Raising a lower bound for paired electrons, a few operators at a time: 8 electrons in 6 orbitals of methylhydrazine with its N2–H7 bond stretched to 1.15 Å

Methylhydrazine (CH₆N₂, SMILES CNN, with its heavy atoms numbered from the left), with its N2–H7 bond stretched from 1.02 to 1.15 Å. Bond lengths in Å: C–N2 1.45. We keep 8 electrons in 6 localized RHF/cc-pVDZ orbitals, and freeze the other 18. Filled in the mean field: 1 = σ(C–N2), 2 = sp(N2), 3 = σ(N2–H7), 4 = sp(N3). Empty: 5 = σ*(N2–H7), 6 = σ*(C–N2).

We keep only the states in which every orbital is empty or holds a pair (seniority zero), so that each orbital is a pseudospin. Let b_p remove the pair from orbital p, and n_p = b_p†b_p. Operators on different orbitals commute, b_p b_p = 0 and b_p b_p† = 1 − n_p. Then H = Σ ε_p n_p + Σ_(p<q) [V_pq n_p n_q + K_pq (b_p†b_q + b_q†b_p)], where ε is the energy of a pair, V the repulsion of two pairs and K the exchange integral. It is defined by these rounded values, in millihartree, and any others are zero.
ε1 = −7332, ε2 = −6918, ε3 = −7069, ε4 = −5083, ε5 = −5398, ε6 = −5157
V12 = 2027, V13 = 1804, V14 = 1062, V15 = 1734, V16 = 2359, V23 = 1974, V24 = 1196, V25 = 1923, V26 = 1948, V34 = 1140, V35 = 2240, V36 = 1713, V45 = 1090, V46 = 1028, V56 = 1654
K12 = 36, K13 = 22, K14 = 2, K15 = 22, K16 = 167, K23 = 34, K24 = 1, K25 = 31, K26 = 30, K34 = 1, K35 = 172, K36 = 20, K45 = 2, K46 = 5, K56 = 20

E₀ is the lowest energy of this H for 4 pairs. Leaving out states can only raise the energy, so a lower bound for this H is not one for the whole active space. ⟨H⟩ is linear in the moments, the expectation values of normal-ordered products. As H is real, we can take the state to be real, so that a product and its adjoint have the same moment. Minimizing ⟨H⟩ over all values of the moments that meet a chosen set of necessary conditions is a semidefinite program, and gives a lower bound (the moment or sum-of-squares hierarchy, or bootstrap).

The conditions that we impose are:
- Products of occupations have the moments of some probability distribution over determinants with 4 pairs. Any other moment has the box bounds ±0.5.
- The square O†O has ⟨O†O⟩ ≥ 0 for every real combination O of the operators in a chosen basis, so that their moment matrix ⟨A†B⟩ is positive semidefinite. The basis can hold products of b, b† and n on up to two orbitals. The matrix has a block for each change in the number of pairs: b (with nb), b† (with nb†), b†b (with 1, n and nn), bb and b†b†. A moment enters the program when it first appears in H or in a condition, so a larger basis can bring new unknowns. So we test a candidate on the known part of its matrix, leaving out the operators whose products with it are new moments.

This H is small enough to diagonalize, so we do that first. To make a trial state, we take the main kets of the exact lowest state, and optimize and round their amplitudes. This trial state, which we don't normalize, gives an upper bound. Its kets list the orbitals that hold a pair.
ψ = 500|1 2 3 4⟩ − 56|1 2 4 5⟩ − 42|2 3 4 6⟩ − 9|1 3 4 5⟩ − 8|1 3 4 6⟩ + 5|2 4 5 6⟩ − 4|2 3 4 5⟩ − 3|1 2 4 6⟩
Its energy is U ≈ −17233.659, and its correlation energy, counted from its first ket, is 35. The orbitals hold 1.99, 2.00, 1.98, 2.00, 0.03 and 0.01 electrons, each rounded separately. By the gap we mean U minus the lower bound, and by a gain or loss a rise or fall of the lower bound. We also use E₀ to judge our progress and decide when to stop.

We start with these operators in the basis:
Block b†: b1†, b2†, b3†, b4†, b5†, b6†
The bound is then −17249.53.

At each step we look for single operators or small groups that would rule out the current minimizer, and shortlist them, mainly by cheap estimates that use ψ. We try each candidate by solving again, and keep the one that raises the bound most per operator. Those that we show or work through are picked afterwards: the winner, and a sample that favours large gains and violations. Choices are made before rounding, and ties or very near ties are broken arbitrarily. Gains, losses and computed bounds follow from the rounded gaps, so a very small gain or loss shows as zero. Moments, matrix entries, weights and other diagnostics are each rounded from unrounded values, so they can disagree in the last digits, or show as zero when small. Numbers are computed in floating point unless they are called proved. Proved bounds are rounded outwards, and the windows between them come from the printed numbers, as do percentages. By the minimizer we mean the optimal moments, taken near their analytic centre if they aren't unique.

The dual solution is a certificate: it writes ⟨H⟩ as the bound plus nonnegative terms, such as weighted squares. A term's slack is its value in ψ, so the slacks add up to the gap and show where the bound, or ψ, falls short. In a tight certificate, an operator's square can therefore have a large weight only if the operator nearly annihilates ψ. A certificate's split into squares isn't unique, so squares that we quote in different places can come from different splits.

Step 1. The gap is 15.87. We try 12 candidates, and show 7.
Terms with most slack, taking at most one from each block: 31(0.5 + ⟨b5†b6⟩) has 15.6.
(a) The minimizer has ⟨b5†b6⟩ = −0.5 (0.00 in ψ; coefficient 40 in ⟨H⟩, counting every term with this moment), ⟨n6⟩ = 0.01 and ⟨n5n6⟩ = 0.00. For O = n6b5† + 0.4 b6†,
⟨O†O⟩ = [⟨n6⟩ − ⟨n5n6⟩] + 0.16[1 − ⟨n6⟩] + 0.8⟨b5†b6⟩ = 0.01 + 0.16 − 0.40 = −0.23, against 0.17 in ψ.
Adding n6b5† would bring in 4 new moments, and constrain ⟨b5†b6⟩, whose box-bound term has slack 15.6. It gains 12.89.
(b) The minimizer has ⟨n5⟩ = 0.01. For O = n5 + b5†b6,
⟨O†O⟩ = ⟨n5⟩ + [⟨n6⟩ − ⟨n5n6⟩] + 2⟨b5†b6⟩ = 0.01 + 0.01 − 1.00 = −0.98, against 0.02 in ψ.
Adding n5 and b5†b6 would constrain ⟨b5†b6⟩, whose box-bound term has slack 15.6. They gain 15.29.
(c) For O = n5b6† + 0.4 b5†,
⟨O†O⟩ = [⟨n5⟩ − ⟨n5n6⟩] + 0.16[1 − ⟨n5⟩] + 0.8⟨b5†b6⟩ = 0.01 + 0.16 − 0.40 = −0.23, against 0.17 in ψ.
Adding n5b6† would bring in 4 new moments, and constrain ⟨b5†b6⟩, whose box-bound term has slack 15.6. It gains 11.92.
Gains from other candidates: the constant, b6†b5 and n6 → 15.29; b6†b5 and n6 → 15.29; b5 and b6 → 15.28; n5b6† and n6b5† → 15.29.
We keep n6b5†.

In tables, O combines the new operators, and perhaps some already in the basis, so that its square has a negative average at the minimizer.

Step 2. The gap is 2.977. We try 13 candidates, and show 8.
The minimizer has ⟨b5†b6⟩ = −0.09 (0.00 in ψ; coefficient 40 in ⟨H⟩), ⟨n5⟩ = 0.01, ⟨n6⟩ = 0.01 and ⟨n5n6⟩ = 0. For O = n5b6† + n6b5†,
⟨O†O⟩ = [⟨n5⟩ − ⟨n5n6⟩] + [⟨n6⟩ − ⟨n5n6⟩] + 2⟨b5†b6⟩ = 0.010 + 0.010 − 0.180 = −0.160, against 0.023 in ψ.
Adding n5b6† would bring in 4 new moments. It gains 2.393.
Other candidates:
add | O | ⟨O†O⟩ | in ψ | gain
b1†b5, b6†b1, n6 | b1†b5 − n6 − 0.1 b6†b1 | −0.016 | 0.0008 | 2.045
b1†b5, n1n6 | b1†b5 − n1n6 | −0.016 | 0.0006 | 2.096
n5, b5†b6 | n5 + b5†b6 | −0.16 | 0.023 | 2.393
b6†b5, n6 | b6†b5 + n6 | −0.16 | 0.023 | 2.393
n1b5† | n6b5† − 0.7 b1† − 0.6 b5† + 0.6 n1b5† | −0.0061 | 0.0049 | 1.886
n5b1† | n5b1† − 0.6 n6b5† | −0.0068 | 0.0028 | 1.372
b1b6, b5b6 | b1b6 − b5b6 | −0.016 | 0.0005 | 2.077
We keep n5b6†.

Step 3. The gap is 0.584. We try 16 candidates, and show 8.
Terms with most slack: the square of b2† + 0.75 b3† + 0.59 n6b5† + 0.55 b1† + … with weight 57 has 0.37.
The off-diagonal moments that lower the minimizer's energy most, relative to ψ, are ⟨b5†b6⟩ = −0.010 (0.002 in ψ; coefficient 40 in ⟨H⟩), ⟨b3†b5⟩ = −0.1118 (−0.1106 in ψ; coefficient 344 in ⟨H⟩), ⟨b2†b6⟩ = −0.0187 (−0.0157 in ψ; coefficient 60 in ⟨H⟩) and ⟨b3†b6⟩ = −0.010 (−0.006 in ψ; coefficient 40 in ⟨H⟩).
The minimizer has ⟨n5b3†b6⟩ = 0.0010 (−0.0001 in ψ; coefficient 0 in ⟨H⟩) and ⟨b3†b6⟩ = −0.010 (−0.006 in ψ; coefficient 40 in ⟨H⟩). For A = n6b3†, B = n5b6† and C = b6†,
⟨A†A⟩ = ⟨n6⟩ − ⟨n3n6⟩ = 0
⟨A†B⟩ = ⟨n5b3†b6⟩ = 0.0010, ⟨B†B⟩ = ⟨n5⟩ − ⟨n5n6⟩ = 0.014
⟨A†C⟩ = ⟨b3†b6⟩ = −0.010, ⟨B†C⟩ = ⟨n5⟩ − ⟨n5n6⟩ = 0.01, ⟨C†C⟩ = 1 − ⟨n6⟩ = 0.99
So O = A − 0.1B + 0.01C has ⟨O†O⟩ = −0.00018, against 0.00023 in ψ.
Adding n6b3† would bring in the new moments ⟨n6b1†b3⟩, ⟨n6b2†b3⟩ and ⟨n6b3†b4⟩. It gains 0.008.
Other candidates:
add | O | ⟨O†O⟩ | in ψ | gain
b5†b3, n5, b5†b6 | n5 + 0.8 b5†b6 + 0.1 b5†b3 | −0.012 | 0.0068 | 0.266
b1, b5, b6 | b6 + 0.6 b5 + 0.1 b1 | −0.0076 | 0.0061 | 0.293
b3, b5, b6 | b5 + 0.8 b6 + 0.1 b3 | −0.012 | 0.0068 | 0.264
n1b5† | (no short one found with round coefficients and a sizeable violation) | – | – | 0.153
n5b1† | n5b1† + 0.1 n5b6† + 0.01 b5† | −0.00016 | 0.000012 | 0.005
n5b2† | b2† − 0.8 n5b2† + 0.02 b6† | −0.00032 | 0.000033 | 0.078
b2†b5†, b5†b6† | b2†b5† + 0.02 b5†b6† | −0.00035 | 0.000016 | 0.078
We keep n1b5†. To see why n1b5† and b5† go together, note that n1b5†|1 2 3 4⟩ = b5†|1 2 3 4⟩. So this ket of ψ is annihilated by n1b5† − b5†. Its square averages to 0.007 in ψ, against 1.0 for n1b5† alone. The new certificate has n1b5† in the square of b5† − n6b5† − 0.99 n1b5† + 0.68 b1† + …, with weight 256.

Step 4. The gap is 0.431. We try 17 candidates, and show 8.
Terms with most slack: the square of b1† + 0.31 n6b5† + 0.29 b2† + 0.26 b3† + … with weight 1051 has 0.22.
(a) The minimizer has ⟨b3†b6⟩ = −0.010 (−0.006 in ψ; coefficient 40 in ⟨H⟩). For A = n6b3† and B = b6†,
⟨A†A⟩ = ⟨n6⟩ − ⟨n3n6⟩ = 0
⟨A†B⟩ = ⟨b3†b6⟩ = −0.0105, ⟨B†B⟩ = 1 − ⟨n6⟩ = 0.99
So O = A + 0.01B has ⟨O†O⟩ = −0.00011, against 0.00011 in ψ.
Adding n6b3† would bring in 4 new moments. It gains 0.006.
(b) The minimizer has ⟨n5⟩ = 0.0133 (0.0128 in ψ). For A = b2†, B = n5b2† and C = b6†,
⟨A†A⟩ = 1 − ⟨n2⟩ = 0.00071
⟨A†B⟩ = ⟨n5⟩ − ⟨n2n5⟩ = 0.00069, ⟨B†B⟩ = ⟨n5⟩ − ⟨n2n5⟩ = 0.00069
⟨A†C⟩ = ⟨b2†b6⟩ = −0.0186, ⟨B†C⟩ = ⟨n5b2†b6⟩ = 0.000, ⟨C†C⟩ = 1 − ⟨n6⟩ = 0.99
So O = A − 0.8B + 0.02C has ⟨O†O⟩ = −0.00030, against 0.000033 in ψ.
Adding n5b2† would bring in the new moments ⟨n5b1†b2⟩, ⟨n5b2†b3⟩ and ⟨n5b2†b4⟩. It gains 0.049.
(c) The minimizer has ⟨b5†b6⟩ = −0.0084 (0.002 in ψ; coefficient 40 in ⟨H⟩), ⟨n1⟩ = 0.9929, ⟨n6⟩ = 0.0071, ⟨n1n6⟩ = 0, ⟨n5n6⟩ = 0 and ⟨n1b5†b6⟩ = −0.0002. For O = b6† − n1b6† + 0.8 n6b5†,
⟨O†O⟩ = [1 − ⟨n6⟩] + [⟨n1⟩ − ⟨n1n6⟩] + 0.64[⟨n6⟩ − ⟨n5n6⟩] − 2[⟨n1⟩ − ⟨n1n6⟩] + 1.6⟨b5†b6⟩ − 1.6⟨n1b5†b6⟩ = 0.9929 + 0.9929 + 0.0045 − 1.9858 − 0.0134 + 0.0003 = −0.0086, against 0.0057 in ψ.
Adding n1b6† would bring in the new moments ⟨n1b2†b6⟩, ⟨n1b3†b6⟩ and ⟨n1b4†b6⟩. It gains 0.134.
Gains from other candidates: n1, b1†b5 and b1†b6 → 0.159; b5†b3, n5 and b5†b6 → 0.113; b6†b3, b6†b5 and n6 → 0.109; b3, b5 and b6 → 0.112; b1†b5†, b1†b6† and b5†b6† → 0.188.
We keep n1b6†. Note that n1b6†|1 2 3 4⟩ = b6†|1 2 3 4⟩. So this ket of ψ is annihilated by n1b6† − b6†. Its square averages to less than 0.001 in ψ, against 1.0 for n1b6† alone. The new certificate has n1b6† in the square of n1b6† − 0.96 b6† + 0.46 b1† + 0.1 n1b5† + …, with weight 358, and its cross terms with n1b6† supply all of the coefficient 334 of ⟨b1†b6⟩ in ⟨H⟩.

Step 5. The gap is 0.297. We try 16 candidates.
Terms with most slack: the square of b3† + 0.73 n1b5† + 0.73 n6b5† + 0.62 b2† + … with weight 339 has 0.15.
Off the diagonal, the energy is lowered most by ⟨b3†b6⟩ = −0.011 (−0.006 in ψ; coefficient 40 in ⟨H⟩), ⟨b3†b5⟩ = −0.1111 (−0.1106 in ψ; coefficient 344 in ⟨H⟩), ⟨b2†b6⟩ = −0.0188 (−0.0157 in ψ; coefficient 60 in ⟨H⟩) and ⟨b5†b6⟩ = −0.0011 (0.0016 in ψ; coefficient 40 in ⟨H⟩).
As a check, we then solve for each operator not yet in block b†, with these gains: n1b2† → 0.000; n2b1† → 0.000; n1b3† → 0.001; n3b1† → 0.000; n1b4† → 0.000; n4b1† → 0.000; n5b1† → 0.000; n6b1† → 0.008; n2b3† → 0.000; n3b2† → 0.000; n2b4† → 0.000; n4b2† → 0.000; n2b5† → 0.005; n5b2† → 0.034; n2b6† → 0.000; n6b2† → 0.000; n3b4† → 0.000; n4b3† → 0.000; n3b5† → 0.000; n5b3† → 0.054; n3b6† → 0.000; n6b3† → 0.003; n4b5† → 0.000; n5b4† → 0.001; n4b6† → 0.000; n6b4† → 0.000.
The best of these is also the best of our candidates. We keep n5b3†.

Step 6. The gap is 0.243. We try 13 candidates, and show 7.
The minimizer has ⟨n1b5†b6⟩ = −0.0009 (0.0009 in ψ; coefficient 0 in ⟨H⟩), ⟨n1n6⟩ = 0.00007 (0.00029 in ψ), ⟨n1b2†b6⟩ = −0.0188 (−0.0157 in ψ; coefficient 0 in ⟨H⟩), ⟨n1n2⟩ = 0.99, ⟨n1n5⟩ = 0.013 and ⟨n1b2†b5⟩ = −0.02. For O = b1b6 + 0.1 b1b5 + 0.02 b1b2,
⟨O†O⟩ = ⟨n1n6⟩ + 0.01⟨n1n5⟩ + 0.0004⟨n1n2⟩ + 0.2⟨n1b5†b6⟩ + 0.04⟨n1b2†b6⟩ + 0.004⟨n1b2†b5⟩ = 0.00007 + 0.00013 + 0.00040 − 0.00018 − 0.00075 − 0.00008 = −0.00041, against 0.00030 in ψ.
Adding b1b2, b1b5 and b1b6 gains 0.088.
Other candidates:
add | O | ⟨O†O⟩ | in ψ | gain
b6†b2, b6†b5, n1n6 | n1n6 + 0.1 b6†b5 + 0.02 b6†b2 | −0.00042 | 0.00030 | 0.088
n5b2† | b2† − 0.8 n5b2† + 0.02 b6† | −0.00032 | 0.000033 | 0.045
n6b2† | n6b2† + 0.02 n1b6† | −0.00036 | 0.000021 | 0.000
n6b3† | n6b3† + 0.6 b3† + 0.1 n6b5† + 0.07 b5† + 0.01 b6† | −0.00018 | 0.000023 | 0.001
b1†b5†, b1†b6†, b5†b6† | b1†b6† + 0.9 b1†b5† + 0.1 b5†b6† | −0.0018 | 0.00026 | 0.053
b2†b5†, b5†b6† | b2†b5† + 0.02 b5†b6† | −0.00035 | 0.000016 | 0.045
We keep n5b2†. Note that n5b2†|1 3 4 5⟩ = b5†|1 2 3 4⟩. These kets have amplitudes −9 and 500 in ψ, so they cancel in n5b2† + 0.018 b5†. Its square averages to 0.0000023 in ψ, against 0.00032 for n5b2† alone. The new certificate has n5b2† in the square of n5b2† − 0.53 b2† + 0.01 b5† + …, with weight 2986, and its cross terms with n5b2† supply all of the coefficient 62 of ⟨b2†b5⟩ in ⟨H⟩.

Step 7. The gap is 0.198. We try 15 candidates, and show 8.
(a) The minimizer has ⟨n1b5†b6⟩ = −0.0021 (0.0009 in ψ; coefficient 0 in ⟨H⟩), ⟨n3⟩ = 0.99, ⟨n5⟩ = 0.0129, ⟨n1n6⟩ = 0.0003, ⟨b3†b5⟩ = −0.111 and ⟨n1b3†b6⟩ = −0.008. For O = b5 + n1b6 + 0.1 b3,
⟨O†O⟩ = ⟨n5⟩ + ⟨n1n6⟩ + 0.01⟨n3⟩ + 2⟨n1b5†b6⟩ + 0.2⟨b3†b5⟩ + 0.2⟨n1b3†b6⟩ = 0.0129 + 0.0003 + 0.0099 − 0.0042 − 0.0222 − 0.0016 = −0.0049, against 0.0015 in ψ.
Adding b3, b5 and n1b6 gains 0.078.
(b) The minimizer has ⟨n1n3⟩ = 0.98, ⟨n1n5⟩ = 0.0129 and ⟨n1b3†b5⟩ = −0.110. For O = b1b5 + b1b6 + 0.1 b1b3,
⟨O†O⟩ = ⟨n1n5⟩ + ⟨n1n6⟩ + 0.01⟨n1n3⟩ + 2⟨n1b5†b6⟩ + 0.2⟨n1b3†b5⟩ + 0.2⟨n1b3†b6⟩ = 0.0129 + 0.0003 + 0.0098 − 0.0042 − 0.0220 − 0.0016 = −0.0048, against 0.0015 in ψ.
Adding b1b3, b1b5 and b1b6 gains 0.078.
Gains from other candidates: b6†b3, b6†b5 and n1n6 → 0.077; b3, n1b5 and n1b6 → 0.076; n1b3, n1b5 and n1b6 → 0.078; n1b3† → 0.001; n5b1† → 0.000; b1†b5†, b1†b6† and b5†b6† → 0.053.
We keep b3, b5 and n1b6. Note that b5|1 2 4 5⟩ = b3|1 2 3 4⟩. These kets have amplitudes −56 and 500 in ψ, so they cancel in b5 + 0.11 b3. Its square averages to 0.00039 in ψ, against 0.013 for b5 alone. The new certificate has b3 in the square of n1b6 + 0.8 b5 + 0.1 b3, with weight 20.

Step 8. The gap is 0.120. We try 21 candidates, and show 6.
Terms with most slack: the square of b6† − 0.99 n1b6† + 0.74 n5b2† + 0.13 b4† + … with weight 291 has 0.055; the square of n1b6 + 0.8 b5 + 0.1 b3 with weight 20 has 0.019.
add | O | ⟨O†O⟩ | in ψ | gain
b1, b2, b6 | b5 + b6 + 0.1 b1 + 0.1 b3 + 0.03 b2 | −0.0030 | 0.00045 | 0.073
b1, b6 | b5 + b6 + 0.1 b1 + 0.1 b3 | −0.0018 | 0.0015 | 0.052
b2 | b5 + n1b6 + 0.11 b3 + 0.03 b2 | −0.0011 | 0.00018 | 0.021
n6b5 | b5 + 0.9 n1b6 − 0.6 n6b5 + 0.12 b3 | −0.00017 | 0.0011 | 0.000
n1b2† | n1b2† + 0.9 n5b2† + 0.04 n1b5† | −0.00075 | 0.00028 | 0.000
n6b1† | b1† − n6b1† + 0.01 n1b5† | −0.000070 | 0.0000039 | 0.008
We keep b1 and b6. Note that b6|2 3 4 6⟩ = b1|1 2 3 4⟩. These kets have amplitudes −42 and 500 in ψ, so they cancel in b6 + 0.084 b1. Its square averages to 0.00029 in ψ, against 0.0073 for b6 alone. The new certificate has b1 in the square of b6 − 0.76 n1b6 + 0.26 b5 + 0.09 b1 + …, with weight 266, and its cross terms with b1 supply 12 of the coefficient 44 of ⟨b1†b5⟩ in ⟨H⟩.

With 11 operators added, the bound is −17233.727 and the gap is 0.068. We stop here, because little is left to gain in this way.

Gains from completing one block: b†b → 0.031; b → 0.031; b† → 0.010; bb → 0.002; b†b† → 0.005.
Putting every allowed operator into the basis would leave a gap of 0.037.

To see which of the first 7 choices still matter, we take each out of the final basis in turn:
operators | gain when added | loss if removed now
n6b5† | 12.89 | 0.000
n5b6† | 2.393 | 0.113
n1b5† | 0.153 | 0.001
n1b6† | 0.134 | 0.023
n5b3† | 0.054 | 0.056
n5b2† | 0.045 | 0.080
b3, b5, n1b6 | 0.078 | 0.130

For a proof in whole numbers, we take the conditions that we chose, and leave out operators or split blocks wherever that loses little. We then search for whole numbers near their sum-of-squares certificate for 20⟨H⟩, by lattice reduction and simulated annealing. Each Gram matrix Z below is given by its lower triangle. It is positive semidefinite, since in Gaussian elimination every pivot is positive, and so Σ Z_AB ⟨A†B⟩ ≥ 0.

b6: 10664
n1b6: −9112 7939
b5: 1772 −1443 371
b1: 912 −780 151 78
b3: 223 −181 47 19 6
Pivots: 10664, 153, 44, 0.00006, 0.04

n5b3†: 75997
n5b2†: 1337 60725
b3†: −46011 −648 46049
b4†: 0 0 20 35120
b2†: −689 −33046 680 20 33087
b1†: 0 0 421 40 720 28929
n1b6†: 0 0 181 0 0 2409 17162
b6†: −322 −531 177 100 600 19 −16967 16987
b5†: 3354 602 39 40 18 −1 1419 −1419 515
n1b5†: 0 0 0 0 0 290 −1378 1403 −121 123
n5b6†: 677 1078 −355 0 −547 0 9 −20 47 −1 26
Pivots: 75997, 60701, 18192, 35120, 15097, 28886, 16960, 0.03, 3.1, 0.05, 0.33

Subtract the averages of all these from 20⟨H⟩. For example, these coefficients of 20⟨H⟩ split as follows:
⟨b1†b2⟩: 1440 = 1440 (b†)
⟨b1†b5⟩: 880 = 302 (b) + 578 (b†)
⟨b1†b6⟩: 6680 = 1824 (b) + 4856 (b†)
⟨b2†b3⟩: 1360 = 1360 (b†)
⟨b2†b5⟩: 1240 = 1240 (b†)
⟨b2†b6⟩: 1200 = 1200 (b†)
⟨b3†b5⟩: 6880 = 94 (b) + 6786 (b†)
⟨b3†b6⟩: 800 = 446 (b) + 354 (b†)
The part of the remainder that has only occupations is −160687 − 100898⟨n1⟩ − 105273⟨n2⟩ − 95337⟨n3⟩ − 66540⟨n4⟩ − 86410⟨n5⟩ − 96817⟨n6⟩ + 40540⟨n1n2⟩ + 36080⟨n1n3⟩ + 21240⟨n1n4⟩ + 34543⟨n1n5⟩ + 40693⟨n1n6⟩ + 39480⟨n2n3⟩ + 23920⟨n2n4⟩ + 33093⟨n2n5⟩ + 38960⟨n2n6⟩ + 22800⟨n3n4⟩ + 28775⟨n3n5⟩ + 34260⟨n3n6⟩ + 21800⟨n4n5⟩ + 20560⟨n4n6⟩ + 33066⟨n5n6⟩ + 18⟨n1n5n6⟩.
Its lowest values on determinants are −344675 on n1n2n3n4, −344674 on n2n3n4n6, −344672 on n1n2n4n5, −344646 on n1n3n4n6, −344634 on n1n3n4n5 and −344530 on n3n4n5n6.
Every other moment cancels.
So E₀ ≥ −344675/20. The computed bound was −17233.727, so this shorter proof gives up 0.023.

With the trial state, we have proved −17233.750 ≤ E₀ ≤ −17233.659, a window of 0.091, or 0.26% of ψ's correlation energy. Our earlier diagonalization gave E₀ ≈ −17233.696, so the lower bound is off by 0.054 and the upper by 0.037.